A lower bound worked in full for FCSi⁻, (4e, 4o)

The model geometry is linear, with these bond lengths in Å: C–F 1.33; Si–C 1.65. H is the Coulomb Hamiltonian of 4 electrons in the 4 natural orbitals of a ¹A₁ CASSCF/def2-TZVP solution, with 13 inner orbitals (9 a₁, 2 b₁, 2 b₂) kept full.

Orbitals (C2v labels; main atomic weights):
1 (b₁), 2 (b₂): π(Si–C); C 2p 52%, Si 3p 46%
3 (b₁), 4 (b₂): π*(Si–C); Si 3p 50%, C 2p 44%

With E_pq = Σ_σ a†_pσ a_qσ, and leaving out the constant energy of the nuclei and inner orbitals, H = Σ h_pq E_pq + ½ Σ (pq|rs)(E_pq E_rs − δ_qr E_ps). The integrals below, rounded to whole millihartrees (mEh), define this finite model, whose lower bounds say nothing about the continuum. Those not related to them by permutation symmetry are zero.
h₁₁ = −1138, h₂₂ = −1138, h₃₃ = −905, h₄₄ = −905, h₁₃ = 199, h₂₄ = 199
(11|11) = 377, (22|22) = 377, (33|33) = 389, (44|44) = 389, (11|22) = 345, (11|33) = 371, (11|44) = 343, (22|33) = 343, (22|44) = 371, (33|44) = 356
(12|12) = 16, (13|13) = 111, (14|14) = 11, (23|23) = 11, (24|24) = 111, (34|34) = 16
(11|13) = −72, (11|24) = −66, (12|14) = −3, (12|23) = −3, (12|34) = 14, (13|22) = −66, (13|24) = 90, (13|33) = −80, (13|44) = −73, (14|23) = 11, (14|34) = −4, (22|24) = −72, (23|34) = −4, (24|33) = −73, (24|44) = −80

Enclose its lowest singlet energy E by a trial state and a certificate short enough to check.

Energy bounds are rounded outwards (lower ones down, upper ones up), and floors on eigenvalues and the certificate's constant are rounded down. Gaps come from the printed energies.

The determinant Φ with occupations |2200⟩ has E₀ = 2h₁₁ + 2h₂₂ + (11|11) + (22|22) + 4(11|22) − 2(12|12) = −2450. These orthogonal functions have its spin:
E₃₁E₄₂Φ, with squared norm 4 and coupling to Φ 4(13|24) − 2(14|23) = 338
E₃₁²Φ/2, with coupling to Φ (13|13) = 111, lies −2h₁₁ + 2h₃₃ − (11|11) + (33|33) − 4(11|22) + 4(22|33) + 2(12|12) − 2(23|23) = 480 above it
E₄₂²Φ/2, with coupling to Φ (24|24) = 111
E₃₁²E₄₂²Φ/4, with coupling to Φ 0
On Φ and these, H − E₀ has the lower triangle [0; 338, 2752; 111, 332, 480; 111, 332, 0, 480; 0, 338, 111, 111, 1000]. The coefficients 1, −0.08, −0.17, −0.17, 0.06 give E ≤ −2450 − 70.316/1.087 ≤ −2514.68. Full CI, which is numerically exact, gives E ≤ −2517.052, so the correlation energy E₀ − E is 67.052 mEh.

On 4 electrons, H is a sum over pairs of K = (h + h′)/3 + v, where h and h′ act on the pair's two electrons and v is their repulsion. A singlet has on average 3 singlet and 3 triplet pairs. Each costs at least K's lowest eigenvalue for its spin (the D condition). The normalized pair 11 has 2×(−1138)/3 + 377 = −381.7, and 12 has (−1138 − 1138)/3 + 345 ± 16. Here are K's blocks, as rounded lower triangles, each with a floor on its eigenvalues that was proved by exact elimination.
Singlet 11, 13, 22, 24, 33, 44: [−381.7; −8.0, −199.0; 16.0, −4.2, −381.7; −4.2, 25.0, −8.0, −199.0; 111.0, −19.3, 11.0, −5.7, −214.3; 11.0, −5.7, 111.0, −19.3, 16.0, −214.3] ≥ −444.5
Singlet 12, 14, 23, 34: [−397.7; −2.7, −327.0; −2.7, 104.0, −327.0; 101.0, −10.7, −10.7, −231.3] ≥ −445.4
Triplet 12, 14, 23, 34: [−429.7; 3.3, −349.0; −3.3, −76.0, −349.0; 79.0, −2.7, 2.7, −263.3] ≥ −461.5
Triplet 13, 24: [−421.0; 3.0, −421.0] ≥ −424.0
So E ≥ −3×445.4 − 3×461.5 = −2720.7, a gap of 304% of the correlation energy.

Holes give the Q condition. The full shell has the Fock elements F₁₁ = −1138 + 377 + 2×345 − 16 + 2×371 − 111 + 2×343 − 11 = 1219, F₂₂ = −1138 + 377 + 2×345 − 16 + 2×343 − 11 + 2×371 − 111 = 1219, F₃₃ = −905 + 389 + 2×371 − 111 + 2×343 − 11 + 2×356 − 16 = 1486, F₄₄ = −905 + 389 + 2×343 − 11 + 2×371 − 111 + 2×356 − 16 = 1486, F₁₃ = −224 and F₂₄ = −224, and the energy tr(h + F) = 1324. Its 4 holes have −F for h and the same repulsion, and form 3 singlet and 3 triplet pairs.
Singlet 11, 13, 22, 24, 33, 44: [−435.7; 3.8, −419.7; 16.0, −4.2, −435.7; −4.2, 25.0, 3.8, −419.7; 111.0, −7.5, 11.0, −5.7, −601.7; 11.0, −5.7, 111.0, −7.5, 16.0, −601.7] ≥ −664.8
Singlet 12, 14, 23, 34: [−451.7; 5.7, −547.7; 5.7, 104.0, −547.7; 101.0, −2.3, −2.3, −618.7] ≥ −666.5
Triplet 12, 14, 23, 34: [−483.7; 11.7, −569.7; −11.7, −76.0, −569.7; 79.0, 5.7, −5.7, −650.7] ≥ −682.2
Triplet 13, 24: [−641.7; 3.0, −641.7] ≥ −644.7
So E ≥ 1324 − 3×666.5 − 3×682.2 = −2722.1, a gap of 306%.

Subtracting squares first does better. Let γ_pq = ⟨E_pq⟩ and Γ_pq,rs = Σ_στ ⟨a†_pσ a†_qτ a_sτ a_rσ⟩ = Γ_qp,sr = Γ_rs,pq in a real state, so that ⟨H⟩ = Σ h_pq γ_pq + ½ Σ (pr|qs) Γ_pq,rs. ‖B‖² is ⟨B†B⟩ summed over any spin components, P†_pq = a†_p↑a†_q↓ + a†_q↑a†_p↓ (one term if p = q), and σ_pq = a†_p σ a_q with Pauli's matrices.
s₁ = ‖E₁₃ + E₂₄ + 0.35E₃₁ + 0.35E₄₂‖² = 0.1225γ₁₁ + 0.1225γ₂₂ + γ₃₃ + γ₄₄ + 1.1225Γ₁₃,₃₁ + 1.1225Γ₂₄,₄₂ + 0.7Γ₁₁,₃₃ + 1.4Γ₁₂,₃₄ + 2.245Γ₁₄,₃₂ + 0.7Γ₂₂,₄₄
s₂ = ‖P†₁₁ + P†₂₂ + 0.21P†₃₃ + 0.21P†₄₄‖² = 2.0882 − γ₁₁ − γ₂₂ − 0.0441γ₃₃ − 0.0441γ₄₄ + 0.5Γ₁₁,₁₁ + 0.5Γ₂₂,₂₂ + 0.02205Γ₃₃,₃₃ + 0.02205Γ₄₄,₄₄ + Γ₁₁,₂₂ + 0.21Γ₁₁,₃₃ + 0.21Γ₁₁,₄₄ + 0.21Γ₂₂,₃₃ + 0.21Γ₂₂,₄₄ + 0.0441Γ₃₃,₄₄
s₃ = ‖E₂₄ − E₁₃ + 0.09E₁₁ − 0.09E₂₂‖² = 0.0081γ₁₁ + 0.0081γ₂₂ + γ₃₃ + γ₄₄ − 0.18γ₁₃ − 0.18γ₂₄ + 0.0081Γ₁₁,₁₁ − 0.0162Γ₁₂,₁₂ + Γ₁₃,₃₁ + 0.0081Γ₂₂,₂₂ + Γ₂₄,₄₂ − 0.18Γ₁₁,₁₃ + 0.18Γ₁₂,₁₄ + 0.18Γ₁₂,₃₂ − 2Γ₁₄,₃₂ − 0.18Γ₂₂,₂₄
s₄ = ‖E₁₄ + E₂₃ − 0.08E₁₂ − 0.08E₂₁‖² = 0.0064γ₁₁ + 0.0064γ₂₂ + γ₃₃ + γ₄₄ − 0.16γ₁₃ − 0.16γ₂₄ + 0.0128Γ₁₂,₂₁ + Γ₁₄,₄₁ + Γ₂₃,₃₂ + 0.0128Γ₁₁,₂₂ − 0.16Γ₁₁,₂₄ − 0.16Γ₁₂,₂₃ − 0.16Γ₁₂,₄₁ − 0.16Γ₁₃,₂₂ + 2Γ₁₃,₄₂
s₅ = ‖σ₁₃ + σ₂₄ − 0.23σ₃₁ − 0.23σ₄₂‖² = 0.1587γ₁₁ + 0.1587γ₂₂ + 3γ₃₃ + 3γ₄₄ − 2.1058Γ₁₃,₁₃ − 1.0529Γ₁₃,₃₁ − 2.1058Γ₂₄,₂₄ − 1.0529Γ₂₄,₄₂ + 1.38Γ₁₁,₃₃ + 0.92Γ₁₂,₃₄ + 1.84Γ₁₂,₄₃ − 4.2116Γ₁₄,₂₃ − 2.1058Γ₁₄,₃₂ + 1.38Γ₂₂,₄₄
s₆ = ‖E₂₁ − E₁₂ + 0.89E₄₃ − 0.89E₃₄‖² = γ₁₁ + γ₂₂ + 0.7921γ₃₃ + 0.7921γ₄₄ + 2Γ₁₂,₂₁ + 1.5842Γ₃₄,₄₃ − 2Γ₁₁,₂₂ − 3.56Γ₁₃,₂₄ + 3.56Γ₁₄,₂₃ − 1.5842Γ₃₃,₄₄
s₇ = ‖E₂₂ − E₁₁ + 0.97E₄₄ − 0.97E₃₃‖² = γ₁₁ + γ₂₂ + 0.9409γ₃₃ + 0.9409γ₄₄ + Γ₁₁,₁₁ − 2Γ₁₂,₁₂ + 1.94Γ₁₃,₁₃ − 1.94Γ₁₄,₁₄ + Γ₂₂,₂₂ − 1.94Γ₂₃,₂₃ + 1.94Γ₂₄,₂₄ + 0.9409Γ₃₃,₃₃ − 1.8818Γ₃₄,₃₄ + 0.9409Γ₄₄,₄₄
s₈ = ‖E₁₂ + E₂₁ + 0.94E₃₄ + 0.94E₄₃‖² = γ₁₁ + γ₂₂ + 0.8836γ₃₃ + 0.8836γ₄₄ + 2Γ₁₂,₂₁ + 1.7672Γ₃₄,₄₃ + 2Γ₁₁,₂₂ + 3.76Γ₁₃,₂₄ + 3.76Γ₁₄,₂₃ + 1.7672Γ₃₃,₄₄
s₉ = ‖E₂₄ − E₁₃ + 0.02E₃₁ − 0.02E₄₂‖² = 0.0004γ₁₁ + 0.0004γ₂₂ + γ₃₃ + γ₄₄ + 1.0004Γ₁₃,₃₁ + 1.0004Γ₂₄,₄₂ − 0.04Γ₁₁,₃₃ + 0.08Γ₁₂,₃₄ − 2.0008Γ₁₄,₃₂ − 0.04Γ₂₂,₄₄

In ⟨H⟩ − 117.1s₁ − 27s₂ − 29s₃ − 32s₄ − 10.5s₅ − 12.3s₆ − 6s₇ − 6s₈ − 1.9s₉, these coefficients change:
constant: −2.0882×27 ≥ −56.39
γ₁₁: −1138 − 0.1225×117.1 + 27 − 0.0081×29 − 0.0064×32 − 0.1587×10.5 − 12.3 − 6 − 6 − 0.0004×1.9 ≈ −1151.75
γ₂₂: −1138 − 0.1225×117.1 + 27 − 0.0081×29 − 0.0064×32 − 0.1587×10.5 − 12.3 − 6 − 6 − 0.0004×1.9 ≈ −1151.75
γ₃₃: −905 − 117.1 + 0.0441×27 − 29 − 32 − 3×10.5 − 0.7921×12.3 − 0.9409×6 − 0.8836×6 − 1.9 ≈ −1136
γ₄₄: −905 − 117.1 + 0.0441×27 − 29 − 32 − 3×10.5 − 0.7921×12.3 − 0.9409×6 − 0.8836×6 − 1.9 ≈ −1136
γ₁₃: 398 + 0.18×29 + 0.16×32 = 408.34
γ₂₄: 398 + 0.18×29 + 0.16×32 = 408.34
Γ₁₁,₁₁: 188.5 − 0.5×27 − 0.0081×29 − 6 ≈ 168.77
Γ₁₂,₁₂: 345 + 0.0162×29 + 2×6 ≈ 357.47
Γ₁₂,₂₁: 16 − 0.0128×32 − 2×12.3 − 2×6 ≈ −21.01
Γ₁₃,₁₃: 371 + 2.1058×10.5 − 1.94×6 ≈ 381.47
Γ₁₃,₃₁: 111 − 1.1225×117.1 − 29 + 1.0529×10.5 − 1.0004×1.9 ≈ −40.29
Γ₁₄,₁₄: 343 + 1.94×6 = 354.64
Γ₁₄,₄₁: 11 − 32 = −21
Γ₂₂,₂₂: 188.5 − 0.5×27 − 0.0081×29 − 6 ≈ 168.77
Γ₂₃,₂₃: 343 + 1.94×6 = 354.64
Γ₂₃,₃₂: 11 − 32 = −21
Γ₂₄,₂₄: 371 + 2.1058×10.5 − 1.94×6 ≈ 381.47
Γ₂₄,₄₂: 111 − 1.1225×117.1 − 29 + 1.0529×10.5 − 1.0004×1.9 ≈ −40.29
Γ₃₃,₃₃: 194.5 − 0.02205×27 − 0.9409×6 ≈ 188.26
Γ₃₄,₃₄: 356 + 1.8818×6 ≈ 367.29
Γ₃₄,₄₃: 16 − 1.5842×12.3 − 1.7672×6 ≈ −14.09
Γ₄₄,₄₄: 194.5 − 0.02205×27 − 0.9409×6 ≈ 188.26
Γ₁₁,₁₃: −144 + 0.18×29 = −138.78
Γ₁₁,₂₂: 16 − 27 − 0.0128×32 + 2×12.3 − 2×6 ≈ 1.19
Γ₁₁,₂₄: −6 + 0.16×32 = −0.88
Γ₁₁,₃₃: 111 − 0.7×117.1 − 0.21×27 − 1.38×10.5 + 0.04×1.9 ≈ 8.95
Γ₁₁,₄₄: 11 − 0.21×27 = 5.33
Γ₁₂,₁₄: −132 − 0.18×29 = −137.22
Γ₁₂,₂₃: −6 + 0.16×32 = −0.88
Γ₁₂,₃₂: −132 − 0.18×29 = −137.22
Γ₁₂,₃₄: 180 − 1.4×117.1 − 0.92×10.5 − 0.08×1.9 ≈ 6.25
Γ₁₂,₄₁: −6 + 0.16×32 = −0.88
Γ₁₂,₄₃: 22 − 1.84×10.5 = 2.68
Γ₁₃,₂₂: −6 + 0.16×32 = −0.88
Γ₁₃,₂₄: 28 + 3.56×12.3 − 3.76×6 ≈ 49.23
Γ₁₃,₄₂: 22 − 2×32 = −42
Γ₁₄,₂₃: 28 + 4.2116×10.5 − 3.56×12.3 − 3.76×6 ≈ 5.87
Γ₁₄,₃₂: 180 − 2.245×117.1 + 2×29 + 2.1058×10.5 + 2.0008×1.9 ≈ 1.02
Γ₂₂,₂₄: −144 + 0.18×29 = −138.78
Γ₂₂,₃₃: 11 − 0.21×27 = 5.33
Γ₂₂,₄₄: 111 − 0.7×117.1 − 0.21×27 − 1.38×10.5 + 0.04×1.9 ≈ 8.95
Γ₃₃,₄₄: 16 − 0.0441×27 + 1.5842×12.3 − 1.7672×6 ≈ 23.69
Sharing each, unrounded, among its equal moments gives new integrals, and a new K.
Singlet 11, 13, 22, 24, 33, 44: [−430.30; −1.89, −421.40; 1.19, −0.62, −430.30; −0.62, 3.61, −1.89, −421.40; 8.95, −16.89, 5.33, −5.66, −380.81; 5.33, −5.66, 8.95, −16.89, 23.69, −380.81] ≥ −432.24
Singlet 12, 14, 23, 34: [−431.37; −0.99, −428.94; −0.99, 3.45, −428.94; 4.46, −8.94, −8.94, −404.13] ≥ −432.40
Triplet 12, 14, 23, 34: [−389.35; −0.11, −386.94; 0.11, 2.43, −386.94; 1.78, −0.94, 0.94, −375.95] ≥ −389.60
Triplet 13, 24: [−340.82; 45.61, −340.82] ≥ −386.44
So E ≥ −56.39 − 3×432.40 − 3×389.60 = −2522.39, a gap of 8.0%, and with the short trial state −2522.39 ≤ E ≤ −2514.68.

What each square buys, with the weights optimized afresh each time:
square | E ≥ with those up to it | E ≥ with all but it
s₁ | −2561.5 | −2703.5
s₂ | −2541.0 | −2530.6
s₃ | −2536.5 | −2528.7
s₄ | −2532.6 | −2534.1
s₅ | −2528.9 | −2530.5
s₆ | −2526.3 | −2528.6
s₇ | −2526.1 | −2526.3
s₈ | −2521.7 | −2526.1
s₉ | −2521.6 | −2521.7

A semidefinite program over all squares of aa, a†a† and a†a (DQG) certifies −2519.85 (a gap of 4.2%, in 0.02 s). Adding T1 and T2′, the sums of two squares of cubic operators whose three-electron terms cancel, gives −2517.924 (a gap of 1.3%, in 0.04 s).